Contact forces on a line: energy bounds for AABBC with masses 6 : 1 : 2

Particles on a continuous line, at zero total momentum, have H = Σpᵢ²/2mᵢ − Σgᵢⱼ δ(xᵢ − xⱼ), with ħ = 1, masses m_A = 6, m_B = 1 and m_C = 2, and couplings g_AA = 0, g_AB = 4, g_AC = 0, g_BB = 0 and g_BC = 1. Like particles are bosons. Bound the bottom E of the spectrum of AABBC, and test its stability.

Bounds given as decimals are rounded outwards (lower ones down, upper ones up), and decimal values of ε down. Percentages come from the printed numbers.

Pairs. If the kinetic energy is shared out as Σaᵢⱼpᵢⱼ², with pᵢⱼ conjugate to xᵢ − xⱼ, each attractive pair contributes at least −g²/4a. With μ the reduced mass, the naive a = 1/(8μ) drops the pairs' overall motion, and Hall and Post's a = (mᵢ + mⱼ)/(2μΣm) does not. Their optimized version also mixes spectators' momenta into each pᵢⱼ (particles are numbered alphabetically). Percentages are gaps to the best upper bound, relative to its size.
The attractive pairs AB and BC get a = (7/48, 3/16) and E ≥ 4 × (−192/7) + 2 × (−4/3) = −2360/21 (191%), or a = (49/192, 9/64) and E ≥ 4 × (−768/49) + 2 × (−16/9) ≥ −66.25 (71%). With p₁₃ = (p₁ − p₃)/2 + (61/358)p₂ + (54/179)p₄ + (42/179)p₅ and p₃₅ = (p₃ − p₅)/2 + (515/1556)(p₁ + p₂) + (491/1556)p₄, the shares can be a = (0.3833, 0.1987), rounded down, and E ≥ −44.26 (15%).

Orderings. Cut space into the orderings of the particles, and split each contact's g into shares y and y′ for the two orderings that meet there. In one ordering, give the particles numbers u that step up by y from left to right. Completing the squares |∂ᵢΨ + 2mᵢuᵢΨ|², with Σmu shifted to 0, absorbs those shares and leaves the energy ε = −2[Σmu² − (Σmu)²/Σm], so E ≥ min ε. One choice is y = g/2. Another is Barta's, 2mᵢuᵢ = −∂ᵢ ln ψ for ψ = exp(−Σκᵢⱼ|xᵢ − xⱼ|) with κ = μg, and then ε is ψ's local energy. Mirror images are counted together.
Here κ = 0 (AA), 24/7 (AB), 0 (AC), 0 (BB) and 2/3 (BC).
ordering | ε for y = g/2 | 2mu from ψ | its ε
AABBC | −247/8 | −48/7, −48/7, 130/21, 130/21, 4/3 | −2936/63
AABCB | −77/2 | −48/7, −48/7, 130/21, 0, 158/21 | −3484/63
AACBB | −7/8 | −48/7, −48/7, −4/3, 158/21, 158/21 | −584/9
ABABC | −1503/8 | −48/7, −2/3, 0, 130/21, 4/3 | −1496/63
ABACB | −3815/32 | −48/7, −2/3, 0, 0, 158/21 | −292/9
ABBAC | −110 | −48/7, −2/3, −2/3, 48/7, 4/3 | −8.73
ABBCA | −44 | −48/7, −2/3, −2/3, 4/3, 48/7 | −8.73
ABCAB | −1943/32 | −48/7, −2/3, 0, 0, 158/21 | −292/9
ABCBA | −151 | −48/7, −2/3, 0, 2/3, 48/7 | −8.29
ACABB | −14 | −48/7, −4/3, −48/7, 158/21, 158/21 | −584/9
ACBAB | −66 | −48/7, −4/3, 2/3, 0, 158/21 | −296/9
BAABC | −303/8 | −158/21, 0, 0, 130/21, 4/3 | −47.91
BAACB | −263/32 | −158/21, 0, 0, 0, 158/21 | −56.61
BABAC | −144 | −158/21, 0, −2/3, 48/7, 4/3 | −296/9
BACAB | −16 | −158/21, 0, 0, 0, 158/21 | −56.61
BBAAC | −14 | −158/21, −158/21, 48/7, 48/7, 4/3 | −584/9
Halving is limited by ABABC, where u = (0, 2, 4, 6, 13/2) and E ≥ −2[441/2 − 45²/16] = −1503/8 (386%). Barta's choice is limited by AACBB, and gives E ≥ −584/9 (68%).

Best shares. Maximizing min ε, with y + y′ ≥ g at each contact, is a convex problem, whose solution is rounded here. The last column compares its multipliers with the orderings' probabilities in the best one-term trial state, each rounded so that they add up to 1.
ordering | y | ε | probability
AABBC | 0, 3.3, 0, −1.9 | −40.36 | 0.089 / 0.089
AABCB | 0, 3.23, −2.52, 2.9 | −40.42 | 0.047 / 0.033
AACBB | 0, −0.15, 3.52, 0 | −40.34 | 0.027 / 0.021
ABABC | 0.87, 0.7, 2.67, −2.21 | −40.34 | 0.086 / 0.114
ABACB | 0.73, 0.77, −0.18, 3.21 | −40.38 | 0.043 / 0.042
ABBAC | 1.17, 0, 1.33, −0.38 | −40.25 | 0.049 / 0.086
ABBCA | 1.25, 0, 0.88, 0.38 | −40.49 | 0.011 / 0.021
ABCAB | 1, 0.43, 0.18, 2.83 | −40.40 | 0.028 / 0.032
ABCBA | 1.17, 0.12, 0.12, 1.17 | −40.00 | 0.006 / 0.011
ACABB | 0.06, 0.15, 3.27, 0 | −40.30 | 0.032 / 0.027
ACBAB | 0.29, 0.57, 0.73, 2.75 | −40.49 | 0.027 / 0.032
BAABC | 3.13, 0, 3.05, −2.24 | −40.53 | 0.187 / 0.169
BAACB | 3.27, 0, −0.16, 3.24 | −40.43 | 0.085 / 0.063
BABAC | 2.83, 0.59, 0.95, −0.29 | −40.15 | 0.116 / 0.128
BACAB | 3, 0.16, 0.16, 3 | −40.56 | 0.030 / 0.024
BBAAC | 0, 3.41, 0, −0.06 | −40.51 | 0.137 / 0.108
So E ≥ −40.56, and with six decimals in y, E ≥ −40.40 (4.6%, 0.1 s).

Upper bounds. The state exp(−Σ c × gap between neighbours) is continuous if each rate c depends only on the two groups that the gap separates, and an ordering then has weight Π1/c, as does its mirror image.
Barta's ψ has c = 48/7 (A|ABBC), 158/21 (B|AABC), 4/3 (C|AABB), 96/7 (AA|BBC), 158/21 (AB|ABC), 172/21 (AC|ABB), 316/21 (BB|AAC) and 158/21 (BC|AAB), and the weighted mean of its unrounded ε gives E ≤ −34.32. Rates (10, 6.7, 2.5, 14, 11, 11, 13, 8.3) give −37.85, and a sum of six such terms gives −38.64 (12 s).

Result. The same method bounds the fragments, whose energies are the break-up thresholds. For the whole cluster, −40.40 ≤ E ≤ −38.64. The thresholds obey E(AABB) ≥ −38.08, E(AABC) ≥ −18.86, E(AAB) + E(BC) ≥ −18.44 and E(ABBC) ≥ −15.71, and the rest are no lower than the last, so AABBC is stable by at least 0.56.